# Squares that vanish on the high-spin state: the out-of-plane π electrons of acrylonitrile

Acrylonitrile (C₃H₃N, SMILES C=CC#N, with its heavy atoms numbered from the left). Bond lengths in Å: C1–C2 1.33; C3–N 1.15. We keep 4 electrons in 4 delocalized RHF/6-31G* orbitals, named by their main parts, and freeze the other 24. Filled in the mean field: 1 = p(C1) + p(C2) + p(C3) + p(N), 2 = p(C1) + p(C2) − p(C3) − p(N). Empty: 3 = p(C1) − p(C2) − p(C3) + p(N), 4 = p(C1) − p(C2) + p(C3) − p(N).

H = Σ h_pq E_pq + ½ Σ (pq|rs) (E_pq E_rs − δ_qr E_ps), where E_pq = a†_p↑ a_q↑ + a†_p↓ a_q↓. It is defined by these rounded integrals, in units of 5 millihartree, with h_pq = h_qp and (pq|rs) = (qp|rs) = (rs|pq). Any others are zero.
h11 = −293, h22 = −260, h33 = −211, h44 = −194, h12 = 7, h13 = 14, h14 = −6, h23 = 12, h24 = 8, h34 = 10
(11|11) = 80, (11|22) = 66, (11|33) = 65, (11|44) = 83, (22|22) = 71, (22|33) = 73, (22|44) = 69, (33|33) = 79, (33|44) = 69, (44|44) = 90
(12|12) = 24, (13|13) = 13, (14|14) = 16, (23|23) = 19, (24|24) = 14, (34|34) = 23
(11|12) = −12, (11|13) = −4, (11|14) = 3, (11|23) = −9, (11|24) = −3, (11|34) = −12, (22|12) = 5, (22|14) = −2, (22|23) = 1, (22|24) = −2, (22|34) = 5, (33|12) = 9, (33|23) = 6, (33|24) = −1, (33|34) = 10, (44|12) = −11, (44|13) = −5, (44|14) = 3, (44|23) = −10, (44|24) = −4, (44|34) = −12
(12|13) = −6, (12|23) = 9, (12|24) = −8, (12|34) = 22, (13|14) = −6, (13|23) = 4, (13|24) = 13, (13|34) = −4, (14|23) = 9, (14|24) = −6, (14|34) = −1, (23|24) = 3, (23|34) = 10, (24|34) = −7

Proved bounds are rounded outwards. Means, estimates and other approximate numbers below are rounded one at a time, so a list of them can miss its exact total in the last digit, and one that shows as zero may just be small.

The determinant |↑↑↑↑⟩, with every spin up, is the only one with its spin, so it is an exact eigenstate. Its energy is E₀ = −293 − 260 − 211 − 194 + 66 + 65 + 83 + 73 + 69 + 69 − 24 − 13 − 16 − 19 − 14 − 23 = −642. Is it the lowest state of 4 electrons, and by how much? The aim is to decide that by writing H − E₀ as a sum of squares |A|² = A†A with nothing left over.

Let E be the lowest energy. Diagonalizing in floating point puts it below E₀, so first prove that.

## A trial state

H is small enough to diagonalize numerically, so we use the ground state and its energy to choose a short trial state, allowing up to seven configurations and 26 determinants in all. For an upper bound, mix these configurations, where |2200⟩ means a†_1↑ a†_1↓ a†_2↑ a†_2↓ acting on the vacuum, and so on:
φ1 = |2200⟩
φ2 = |2020⟩
φ3 = |↑↓↑↓⟩ − |↑↓↓↑⟩ − |↓↑↑↓⟩ + |↓↑↓↑⟩
φ4 = |0202⟩
The determinant |2200⟩ has the energy −2·293 − 2·260 + 80 + 71 + 4·66 − 2·24 = −739. By the Slater–Condon rules, the lower triangle of ⟨φi|H + 739|φj⟩ is
φ1: 0
φ2: 19, 124
φ3: −44, 70, 888
φ4: 16, 0, 70, 240
Take ψ = 20 φ1 − 4 φ2 + φ3 − 2 φ4. Then ⟨ψ|H + 739|ψ⟩ = −3088 and ⟨ψ|ψ⟩ = 424, so E ≤ −739 − 3088/424 ≤ −746.28.

That is at least 104.28 below E₀, so the high-spin state isn't the ground state, and something must be left over. The same squares will then bound how much lower the other spins can be.

## Which squares can appear

The squares must add up to zero in this state, so each A must annihilate it. Write E12 for E_pq with p = 1 and q = 2, n1 = E11 and T12 = E12 + E21. The state has no singlet pair to remove and no room to add one, so P_pp = a_p↓ a_p↑ and P_pq = a_q↓ a_p↑ + a_p↓ a_q↑ annihilate it, and so do their adjoints. No electron can move either, so E_pq − δ_pq annihilates it too. Operators that remove a triplet pair don't, so the repulsion of triplet pairs has to be disposed of in some other way. Between the pairs pq and rs it is (pr|qs) − (ps|qr), with the lower triangle
12: 42
13: −3, 52
14: −3, −6, 67
23: 9, 5, 9, 54
24: −6, 13, −5, 2, 55
34: 4, −4, −4, 11, −3, 46

## Cancelling the triplet repulsion

Each electron has three partners, so for any symmetric matrix λ we may subtract λ(1) + λ(2) from the repulsion of every pair if we add 3 λ to h. The least-squares choice is λ = (v − tr v/6)/2, where v_pq = Σ_r ((pq|rr) − (pr|rq)) is the mean field. Rounded, it is
λ11 = 28, λ22 = 23, λ33 = 23, λ44 = 31, λ13 = −7, λ14 = 5, λ23 = −3, λ24 = −7, λ34 = −2

That leaves a much smaller triplet repulsion w,
12: −9
13: 0, 1
14: 4, −4, 8
23: 2, 5, 9, 8
24: −1, 13, −5, 4, 1
34: 4, 1, 3, 4, 0, −8
Take w_pq,rs to be antisymmetric in p, q and in r, s. Up to one-electron terms, this repulsion is ¼ Σ w_pq,rs (E_rp − δ_rp)†(E_qs − δ_qs), summed over all four indices, which is a quadratic form in operators that annihilate the state. Its lowest eigenvalue is at least −6.34, so it becomes a sum of squares when 6.34 Σ |E_pq − δ_pq|² is added. That sum is four times the number of singlet pairs, so 25.36 comes off the energy of every singlet pair. The one-electron terms, ¾ Σ w_pr,qr E_pq, are 0.75 n3 + 0.75 n4 + 0.75 T13, and they join h.

What remains is H − E₀ ≥ Σ M_xy P_x†P_y + f. Between the pairs pq and rs, M is half of (pr|qs) + (ps|qr) for the shifted repulsion, less 25.36 on the diagonal for each P_pp and 12.68 for each P_pq, as those have the squared norm 2:
P11: −1.36
P22: 24, −0.36
P33: 13, 19, 7.64
P44: 16, 14, 23, 2.64
P12: −12, 5, 4, −6, 6.82
P13: 3, 9, 7, −1, −6, 0.82
P14: −2, −8, −4, −2, 2, −8, 7.32
P23: −6, 4, 9, −7, 8, 6.5, 17.5, 10.32
P24: 0, 5, 10, 3, −7.5, 15.5, −8.5, 5, 1.82
P34: −6, 3, 12, −10, 11, −4.5, 0.5, 8, −7, 6.32
The one-electron part f vanishes in the high-spin state. With its highest level taken as zero, it is
f = 240.5 − 108.75 n1 − 90.75 n2 − 41 n3 + 7 T12 − 6.25 T13 + 9 T14 + 3 T23 − 13 T24 + 4 T34

## Paying for the one-electron part

Let N_s = Σ |P_pp|² + ½ Σ_{p<q} |P_pq|² count the singlet pairs. It equals (6 − S(S + 1))/2 for total spin S, and so does the same sum for the adjoints. Call the margin of a matrix the largest γ for which its quadratic form is still a sum of squares after subtracting γ N_s. It is the lowest eigenvalue between normalized pairs, which we round down and check exactly. M has the margin −37.85, but f favours pairing the electrons in its lowest eigenvectors, and has to be paid for first.

The squares of the adjoints supply one-electron terms. For different p, q and r,
P_pp P_pp† − P_pp† P_pp = 1 − n_p
P_pq P_pq† − P_pq† P_pq = 2 − n_p − n_q
P_pq P_pp† − P_pp† P_pq = −E_pq
P_rq P_rp† − P_rp† P_rq = −E_pq
So look for a symmetric Q with Σ Q_xy (P_y P_x† − P_x† P_y) = f, up to a multiple of the fixed number of electrons. Then what remains is Σ Q_xy P_y P_x† + Σ (M − Q)_xy P_x†P_y. The simplest solution pays for each level with its own P_pp, and for each hop with the P_pp of the lower of its two orbitals:
Q(P11, P11) = 108.75, Q(P22, P22) = 90.75, Q(P33, P33) = 41, Q(P11, P12) = −7, Q(P11, P13) = 6.25, Q(P11, P14) = −9, Q(P22, P23) = −3, Q(P22, P24) = 13, Q(P33, P34) = −4
Q has the margin −3.77 and M − Q has −132, so H − E₀ ≥ −135.77 N_s.

There are more unknowns than equations, so the other pairs can share the load. A numerical search for the largest total margin reaches about −57.79 (computed, not proved), and its rounded Q is
Q(P11, P11) = 55.05, Q(P22, P22) = 42.55, Q(P33, P33) = 2.9, Q(P44, P44) = 1.2, Q(P12, P12) = 33.8, Q(P13, P13) = 25.5, Q(P14, P14) = 1.5, Q(P23, P23) = 18.4, Q(P24, P24) = 3.1, Q(P34, P34) = 1.3, Q(P11, P22) = 21.7, Q(P11, P33) = 8.9, Q(P11, P44) = 7.5, Q(P11, P12) = −11.7, Q(P11, P13) = 2.95, Q(P11, P14) = −1.9, Q(P11, P23) = −5.3, Q(P11, P24) = 0.7, Q(P11, P34) = −3.8, Q(P22, P44) = 3, Q(P22, P12) = 2.4, Q(P22, P13) = 7, Q(P22, P23) = 3.5, Q(P22, P24) = 6.3, Q(P22, P34) = −1, Q(P33, P44) = 1.3, Q(P33, P12) = 1.3, Q(P33, P13) = −4.1, Q(P33, P14) = 0.7, Q(P33, P24) = −1.8, Q(P33, P34) = 0.3, Q(P44, P12) = −2.6, Q(P44, P13) = −1.1, Q(P44, P23) = −0.7, Q(P44, P34) = −0.5, Q(P12, P13) = −5.6, Q(P12, P14) = 3.6, Q(P12, P23) = 6.5, Q(P12, P24) = −4.5, Q(P12, P34) = 5, Q(P13, P14) = −5.5, Q(P13, P23) = 3.8, Q(P13, P24) = 7, Q(P13, P34) = −2.6, Q(P14, P24) = −1.5, Q(P14, P34) = 0.9, Q(P23, P24) = 1.7, Q(P23, P34) = 3.1, Q(P24, P34) = −0.9
Q has the margin −0.18 and M − Q has −57.86, so H − E₀ ≥ −58.04 N_s.

## Result

So it is proved that the ground state of this Hamiltonian lies between 104.28 and 174.12 below the high-spin state, and that each spin obeys the bound in the table.
The last column comes from diagonalizing in floating point, and isn't part of the proof.

| S | N_s | lower bound on its energy minus E₀ | computed |
| --- | --- | --- | --- |
| 1 | 2 | −116.08 | −70.20 |
| 0 | 3 | −174.12 | −107.59 |

# The same method for the out-of-plane π electrons of acrylonitrile with its C3–N bond stretched to 2.00 Å

Acrylonitrile (C₃H₃N, SMILES C=CC#N, with its heavy atoms numbered from the left), with its C3–N bond stretched from 1.15 to 2.00 Å. Bond lengths in Å: C1–C2 1.33. We keep 4 electrons in 4 delocalized RHF/6-31G* orbitals, named by their main parts, and freeze the other 24. Filled in the mean field: 1 = p(C1) + p(C2) + p(C3), 2 = p(C1) − p(C3) − p(N). Empty: 3 = p(C1) − p(C3) + p(N), 4 = p(C1) − p(C2) + p(C3).

H = Σ h_pq E_pq + ½ Σ (pq|rs) (E_pq E_rs − δ_qr E_ps), where E_pq = a†_p↑ a_q↑ + a†_p↓ a_q↓. It is defined by these rounded integrals, in units of 5 millihartree, with h_pq = h_qp and (pq|rs) = (qp|rs) = (rs|pq). Any others are zero.
h11 = −272, h22 = −218, h33 = −200, h44 = −193, h13 = 14, h14 = 10, h23 = −20, h24 = 10
(11|11) = 80, (11|22) = 56, (11|33) = 51, (11|44) = 82, (22|22) = 65, (22|33) = 70, (22|44) = 57, (33|33) = 84, (33|44) = 53, (44|44) = 89
(12|12) = 14, (13|13) = 9, (14|14) = 18, (23|23) = 30, (24|24) = 11, (34|34) = 13
(11|12) = 7, (11|13) = −5, (11|14) = −8, (11|23) = 16, (11|24) = −5, (11|34) = 6, (22|12) = −6, (22|13) = −2, (22|14) = 3, (22|23) = −5, (22|24) = −2, (22|34) = −7, (33|12) = −9, (33|13) = 1, (33|14) = 3, (33|23) = −18, (33|34) = −11, (44|12) = 9, (44|13) = −3, (44|14) = −9, (44|23) = 17, (44|24) = −3, (44|34) = 10
(12|13) = 8, (12|14) = −2, (12|23) = 6, (12|24) = 8, (12|34) = 13, (13|14) = 3, (13|23) = −5, (13|24) = 10, (13|34) = 6, (14|23) = 4, (14|24) = 5, (14|34) = −1, (23|24) = −4, (23|34) = 9, (24|34) = 7

The determinant |↑↑↑↑⟩, with every spin up, is the only one with its spin, so it is an exact eigenstate. Its energy is E₀ = −272 − 218 − 200 − 193 + 56 + 51 + 82 + 70 + 57 + 53 − 14 − 9 − 18 − 30 − 11 − 13 = −609. Is it the lowest state of 4 electrons, and by how much? The aim is to decide that by writing H − E₀ as a sum of squares |A|² = A†A with nothing left over.

Let E be the lowest energy. Diagonalizing in floating point puts it below E₀, so first prove that.

## A trial state

H is small enough to diagonalize numerically, so we use the ground state and its energy to choose a short trial state, allowing up to seven configurations and 26 determinants in all. For an upper bound, mix these configurations, where |2↑↓0⟩ means a†_1↑ a†_1↓ a†_2↑ a†_3↓ acting on the vacuum, and so on:
φ1 = |2200⟩
φ2 = |2020⟩
φ3 = |↑↑↓↓⟩ + |↑↓↑↓⟩ − 2|↑↓↓↑⟩ − 2|↓↑↑↓⟩ + |↓↑↓↑⟩ + |↓↓↑↑⟩
φ4 = |0202⟩
φ5 = |2↑↓0⟩ − |2↓↑0⟩
φ6 = |0022⟩
The determinant |2200⟩ has the energy −2·272 − 2·218 + 80 + 65 + 4·56 − 2·14 = −639. By the Slater–Condon rules, the lower triangle of ⟨φi|H + 639|φj⟩ is
φ1: 0
φ2: 30, 45
φ3: −60, 78, 1206
φ4: 18, 0, 78, 177
φ5: −2, −28, 12, 0, 96
φ6: 0, 18, −60, 30, 0, 212
Take ψ = 20 φ1 − 12 φ2 + 2 φ3 − 3 φ4 − 2 φ5 + 2 φ6. Then ⟨ψ|H + 639|ψ⟩ = −14895 and ⟨ψ|ψ⟩ = 613, so E ≤ −639 − 14895/613 ≤ −663.29.

That is at least 54.29 below E₀, so the high-spin state isn't the ground state, and something must be left over.

## Which squares can appear

The state has no singlet pair to remove and no room to add one, so P_pp = a_p↓ a_p↑ and P_pq = a_q↓ a_p↑ + a_p↓ a_q↑ annihilate it, and so do their adjoints. Operators that remove a triplet pair don't, so the repulsion of triplet pairs has to be disposed of in some other way. Between the pairs pq and rs it is (pr|qs) − (ps|qr), with the lower triangle
12: 42
13: 8, 42
14: −3, 3, 64
23: 8, −4, 3, 40
24: 5, 9, 4, −3, 46
34: 6, 3, −2, 9, 10, 40

## Cancelling the triplet repulsion

Each electron has three partners, so for any symmetric matrix λ we may subtract λ(1) + λ(2) from the repulsion of every pair if we add 3 λ to h. The least-squares choice is λ = (v − tr v/6)/2, where v_pq = Σ_r ((pq|rr) − (pr|rq)) is the mean field. Rounded, it is
λ11 = 28, λ22 = 18, λ33 = 15, λ44 = 29, λ13 = −5, λ14 = −4, λ23 = 9, λ24 = −6

That leaves a much smaller triplet repulsion w,
12: −4
13: −1, −1
14: 3, 3, 7
23: 3, −4, 3, 7
24: 1, 9, 4, −3, −1
34: 6, −1, 3, 3, 1, −4
Up to one-electron terms, this repulsion is ¼ Σ w_pq,rs (E_rp − δ_rp)†(E_qs − δ_qs), summed over all four indices, which is a quadratic form in operators that annihilate the state. Its lowest eigenvalue is at least −5.59, so it becomes a sum of squares when 5.59 Σ |E_pq − δ_pq|² is added. That sum is four times the number of singlet pairs, so 22.36 comes off the energy of every singlet pair. The one-electron terms, ¾ Σ w_pr,qr E_pq, are 1.5 n1 + 1.5 n2 + 1.5 n3 + 1.5 n4, and they join h.

What remains is H − E₀ ≥ Σ M_xy P_x†P_y + f. Between the pairs pq and rs, M is half of (pr|qs) + (ps|qr) for the shifted repulsion, less 22.36 on the diagonal for each P_pp and 11.18 for each P_pq, as those have the squared norm 2:
P11: 1.64
P22: 14, 6.64
P33: 9, 30, 31.64
P44: 18, 11, 13, 8.64
P12: 7, −6, −5, 5, 0.82
P13: 0, 6, 6, −1, 7.5, −2.68
P14: −4, 8, 6, −5, −0.5, 4.5, 10.32
P23: 8, −14, −27, 7, 4.5, −7, 11.5, 22.32
P24: −2, 4, 9, 3, 7.5, 8.5, 7, −5.5, −0.68
P34: 3, −4, −11, 10, 7, 6.5, 0.5, 7.5, 7.5, −0.18
The one-electron part f vanishes in the high-spin state. With its highest level taken as zero, it is
f = 189 − 82 n1 − 58 n2 − 49 n3 − T13 − 2 T14 + 7 T23 − 8 T24

## Paying for the one-electron part

Let N_s = Σ |P_pp|² + ½ Σ_{p<q} |P_pq|² count the singlet pairs. It equals (6 − S(S + 1))/2 for total spin S, and so does the same sum for the adjoints. M has the margin −31.73, but f favours pairing the electrons in its lowest eigenvectors, and has to be paid for first.

The simplest solution pays for each level with its own P_pp, and for each hop with the P_pp of the lower of its two orbitals:
Q(P11, P11) = 82, Q(P22, P22) = 58, Q(P33, P33) = 49, Q(P11, P13) = 1, Q(P11, P14) = 2, Q(P22, P23) = −7, Q(P22, P24) = 8
Q has the margin −3.67 and M − Q has −91.99, so H − E₀ ≥ −95.66 N_s.

A numerical search for the largest total margin reaches about −46.89 (computed, not proved), and its rounded Q is
Q(P11, P11) = 46.5, Q(P22, P22) = 12.2, Q(P33, P33) = 7, Q(P44, P44) = 1.7, Q(P12, P12) = 22.3, Q(P13, P13) = 17.8, Q(P14, P14) = 1, Q(P23, P23) = 28, Q(P24, P24) = 1.1, Q(P34, P34) = 1.8, Q(P11, P22) = 10.5, Q(P11, P33) = 5.3, Q(P11, P44) = 8.4, Q(P11, P12) = 6.9, Q(P11, P14) = −3.7, Q(P11, P23) = 7.1, Q(P11, P24) = −0.9, Q(P11, P34) = 1.9, Q(P22, P44) = 1.6, Q(P22, P12) = −5.3, Q(P22, P13) = 2.1, Q(P22, P14) = −1.5, Q(P22, P23) = −11, Q(P22, P24) = 0.5, Q(P22, P34) = −2.1, Q(P33, P44) = 1.2, Q(P33, P12) = −1.5, Q(P33, P13) = −4, Q(P33, P14) = −1.2, Q(P33, P23) = −3.5, Q(P33, P24) = −1.3, Q(P33, P34) = −1.3, Q(P44, P12) = 1.1, Q(P44, P13) = −1.4, Q(P44, P14) = −0.9, Q(P44, P23) = 1.6, Q(P44, P24) = −0.4, Q(P44, P34) = 0.1, Q(P12, P13) = 7.1, Q(P12, P14) = 2.5, Q(P12, P23) = 4.4, Q(P12, P24) = 3.5, Q(P12, P34) = 3.2, Q(P13, P14) = 2.9, Q(P13, P23) = −2.4, Q(P13, P24) = 3.4, Q(P13, P34) = 3.1, Q(P14, P24) = 0.8, Q(P14, P34) = 0.6, Q(P23, P24) = −1.7, Q(P23, P34) = 5.4, Q(P24, P34) = 0.4
Q has the margin −0.23 and M − Q has −46.97, so H − E₀ ≥ −47.2 N_s.

## Result

So it is proved that the ground state of this Hamiltonian lies between 54.29 and 141.6 below the high-spin state, and that each spin obeys the bound in the table.
The last column comes from diagonalizing in floating point, and isn't part of the proof.

| S | N_s | lower bound on its energy minus E₀ | computed |
| --- | --- | --- | --- |
| 1 | 2 | −94.4 | −52.21 |
| 0 | 3 | −141.6 | −55.53 |

# The same method for the out-of-plane π electrons of acrylonitrile with its C3–N bond stretched to 3.00 Å

Acrylonitrile (C₃H₃N, SMILES C=CC#N, with its heavy atoms numbered from the left), with its C3–N bond stretched from 1.15 to 3.00 Å. Bond lengths in Å: C1–C2 1.33; C2–C3 1.41. We keep 4 electrons in 4 delocalized RHF/6-31G* orbitals, named by their main parts, and freeze the other 24. Filled in the mean field: 1 = p(C1) + p(C2) + p(C3), 2 = p(C1) − p(C3) − p(N). Empty: 3 = p(C1) − p(C3) + p(N), 4 = p(C1) − p(C2) + p(C3).

H = Σ h_pq E_pq + ½ Σ (pq|rs) (E_pq E_rs − δ_qr E_ps), where E_pq = a†_p↑ a_q↑ + a†_p↓ a_q↓. It is defined by these rounded integrals, in units of 5 millihartree, with h_pq = h_qp and (pq|rs) = (qp|rs) = (rs|pq). Any others are zero.
h11 = −254, h22 = −191, h33 = −199, h44 = −175, h13 = 6, h14 = 11, h23 = −11, h24 = 2, h34 = 2
(11|11) = 84, (11|22) = 40, (11|33) = 55, (11|44) = 84, (22|22) = 75, (22|33) = 64, (22|44) = 42, (33|33) = 67, (33|44) = 58, (44|44) = 90
(12|12) = 7, (13|13) = 12, (14|14) = 19, (23|23) = 35, (24|24) = 7, (34|34) = 15
(11|12) = 4, (11|13) = 1, (11|14) = −10, (11|23) = 21, (11|34) = 5, (22|12) = −5, (22|13) = −2, (22|14) = 3, (22|23) = −23, (22|24) = −1, (22|34) = −6, (33|12) = −3, (33|13) = −3, (33|14) = 5, (33|23) = −2, (33|24) = −2, (33|34) = −5, (44|12) = 4, (44|14) = −10, (44|23) = 22, (44|24) = −1, (44|34) = 5
(12|13) = 8, (12|23) = 2, (12|24) = 6, (12|34) = 9, (13|14) = 3, (13|23) = −2, (13|24) = 8, (13|34) = 13, (14|23) = 3, (14|24) = 2, (14|34) = 1, (23|24) = −3, (23|34) = 2, (24|34) = 9

The determinant |↑↑↑↑⟩, with every spin up, is the only one with its spin, so it is an exact eigenstate. Its energy is E₀ = −254 − 191 − 199 − 175 + 40 + 55 + 84 + 64 + 42 + 58 − 7 − 12 − 19 − 35 − 7 − 15 = −571. Is it the lowest state of 4 electrons, and by how much? The aim is to decide that by writing H − E₀ as a sum of squares |A|² = A†A with nothing left over.

Let E be the lowest energy. Diagonalizing in floating point puts it below E₀, so first prove that.

## A trial state

H is small enough to diagonalize numerically, so we use the ground state and its energy to choose a short trial state, allowing up to seven configurations and 26 determinants in all. For an upper bound, mix these configurations, where |2↑↑0⟩ means a†_1↑ a†_1↓ a†_2↑ a†_3↑ acting on the vacuum, and so on:
φ1 = |2↑↑0⟩
φ2 = |↑↑↑↓⟩ − |↑↑↓↑⟩ − |↑↓↑↑⟩ + |↓↑↑↑⟩
φ3 = |0↑↑2⟩
φ4 = |↑20↑⟩
The determinant |2↑↑0⟩ has the energy −2·254 − 191 − 199 + 84 + 2·40 + 2·55 + 64 − 7 − 12 − 35 = −614. By the Slater–Condon rules, the lower triangle of ⟨φi|H + 614|φj⟩ is
φ1: 0
φ2: 38, 336
φ3: 19, −38, 171
φ4: −9, −34, 8, 93
Take ψ = 10 φ1 − φ2 − φ3 + φ4. Then ⟨ψ|H + 614|ψ⟩ = −744 and ⟨ψ|ψ⟩ = 106, so E ≤ −614 − 744/106 ≤ −621.01.

That is at least 50.01 below E₀, so the high-spin state isn't the ground state, and something must be left over.

## Which squares can appear

The state has no singlet pair to remove and no room to add one, so P_pp = a_p↓ a_p↑ and P_pq = a_q↓ a_p↑ + a_p↓ a_q↑ annihilate it, and so do their adjoints. Operators that remove a triplet pair don't, so the repulsion of triplet pairs has to be disposed of in some other way. Between the pairs pq and rs it is (pr|qs) − (ps|qr), with the lower triangle
12: 33
13: 13, 43
14: 0, 2, 65
23: 4, −1, 1, 29
24: 3, 6, 2, −3, 35
34: 5, 8, −1, 4, 13, 43

## Cancelling the triplet repulsion

Each electron has three partners, so for any symmetric matrix λ we may subtract λ(1) + λ(2) from the repulsion of every pair if we add 3 λ to h. The least-squares choice is λ = (v − tr v/6)/2, where v_pq = Σ_r ((pq|rr) − (pr|rq)) is the mean field. Rounded, it is
λ11 = 29, λ22 = 7, λ33 = 16, λ44 = 30, λ12 = 1, λ13 = −3, λ14 = −6, λ23 = 13, λ24 = −2, λ34 = −1

That leaves a much smaller triplet repulsion w,
12: −3
13: 0, −2
14: 2, 3, 6
23: 1, −2, 1, 6
24: −3, 6, 1, −2, −2
34: 5, 2, 2, 2, 0, −3
Up to one-electron terms, this repulsion is ¼ Σ w_pq,rs (E_rp − δ_rp)†(E_qs − δ_qs), summed over all four indices, which is a quadratic form in operators that annihilate the state. Its lowest eigenvalue is at least −4.57, so it becomes a sum of squares when 4.57 Σ |E_pq − δ_pq|² is added. That sum is four times the number of singlet pairs, so 18.28 comes off the energy of every singlet pair. The one-electron terms, ¾ Σ w_pr,qr E_pq, are 0.75 n1 + 0.75 n2 + 0.75 n3 + 0.75 n4 − 0.75 T12 + 0.75 T13 + 0.75 T14 + 0.75 T34, and they join h.

What remains is H − E₀ ≥ Σ M_xy P_x†P_y + f. Between the pairs pq and rs, M is half of (pr|qs) + (ps|qr) for the shifted repulsion, less 18.28 on the diagonal for each P_pp and 9.14 for each P_pq, as those have the squared norm 2:
P11: 7.72
P22: 7, 42.72
P33: 12, 35, 16.72
P44: 19, 7, 15, 11.72
P12: 3, −6, −2, 2, −3.64
P13: 4, 2, 0, 1, 8, 1.86
P14: −4, 6, 13, −4, 1, 4.5, 12.86
P23: 8, −36, −15, 9, 1.5, −3, 8.5, 28.86
P24: 0, 1, 2, 1, 7.5, 6, 2.5, −4, −3.14
P34: 3, −3, −4, 6, 5.5, 12, 2, 1, 9, 4.36
The one-electron part f vanishes in the high-spin state. With its highest level taken as zero, it is
f = 233 − 82 n1 − 85 n2 − 66 n3 + 2.25 T12 − 2.25 T13 − 6.25 T14 + 28 T23 − 4 T24 − 0.25 T34

## Paying for the one-electron part

Let N_s = Σ |P_pp|² + ½ Σ_{p<q} |P_pq|² count the singlet pairs. It equals (6 − S(S + 1))/2 for total spin S, and so does the same sum for the adjoints. M has the margin −27.63, but f favours pairing the electrons in its lowest eigenvectors, and has to be paid for first.

The simplest solution pays for each level with its own P_pp, and for each hop with the P_pp of the lower of its two orbitals:
Q(P11, P11) = 82, Q(P22, P22) = 85, Q(P33, P33) = 66, Q(P11, P13) = 2.25, Q(P11, P14) = 6.25, Q(P22, P12) = −2.25, Q(P22, P23) = −28, Q(P22, P24) = 4, Q(P33, P34) = 0.25
Q has the margin −15.95 and M − Q has −89.58, so H − E₀ ≥ −105.53 N_s.

A numerical search for the largest total margin reaches about −42.77 (computed, not proved), and its rounded Q is
Q(P11, P11) = 48.6, Q(P22, P22) = 31.8, Q(P33, P33) = 7.7, Q(P44, P44) = 1.7, Q(P12, P12) = 16.7, Q(P13, P13) = 21.1, Q(P14, P14) = 0.6, Q(P23, P23) = 40.5, Q(P24, P24) = 1, Q(P34, P34) = 1.7, Q(P11, P22) = 5.5, Q(P11, P33) = 9.2, Q(P11, P44) = 8.7, Q(P11, P12) = 2.75, Q(P11, P13) = 3.75, Q(P11, P14) = −2.65, Q(P11, P23) = 6.8, Q(P11, P24) = 0.1, Q(P11, P34) = 1.7, Q(P22, P33) = 2.5, Q(P22, P44) = 1, Q(P22, P12) = −4, Q(P22, P13) = −0.2, Q(P22, P14) = −0.7, Q(P22, P23) = −29.9, Q(P22, P24) = 0.6, Q(P22, P34) = −1.7, Q(P33, P44) = 1.8, Q(P33, P12) = −0.1, Q(P33, P13) = −3.7, Q(P33, P14) = −1.5, Q(P33, P23) = −6.2, Q(P33, P24) = −0.3, Q(P33, P34) = −1.15, Q(P44, P12) = 0.5, Q(P44, P14) = −0.6, Q(P44, P23) = 1.3, Q(P44, P34) = 0.1, Q(P12, P13) = 7.3, Q(P12, P14) = 1.7, Q(P12, P23) = 1.4, Q(P12, P24) = 3.8, Q(P12, P34) = 2.6, Q(P13, P14) = 2.7, Q(P13, P23) = −1.5, Q(P13, P24) = 2.6, Q(P13, P34) = 5.7, Q(P14, P24) = 0.5, Q(P14, P34) = 0.8, Q(P23, P24) = −1.4, Q(P23, P34) = 1.7, Q(P24, P34) = 0.8
Q has the margin −0.22 and M − Q has −42.97, so H − E₀ ≥ −43.19 N_s.

## Result

So it is proved that the ground state of this Hamiltonian lies between 50.01 and 129.57 below the high-spin state, and that each spin obeys the bound in the table.
The last column comes from diagonalizing in floating point, and isn't part of the proof.

| S | N_s | lower bound on its energy minus E₀ | computed |
| --- | --- | --- | --- |
| 1 | 2 | −86.38 | −51.78 |
| 0 | 3 | −129.57 | −50.78 |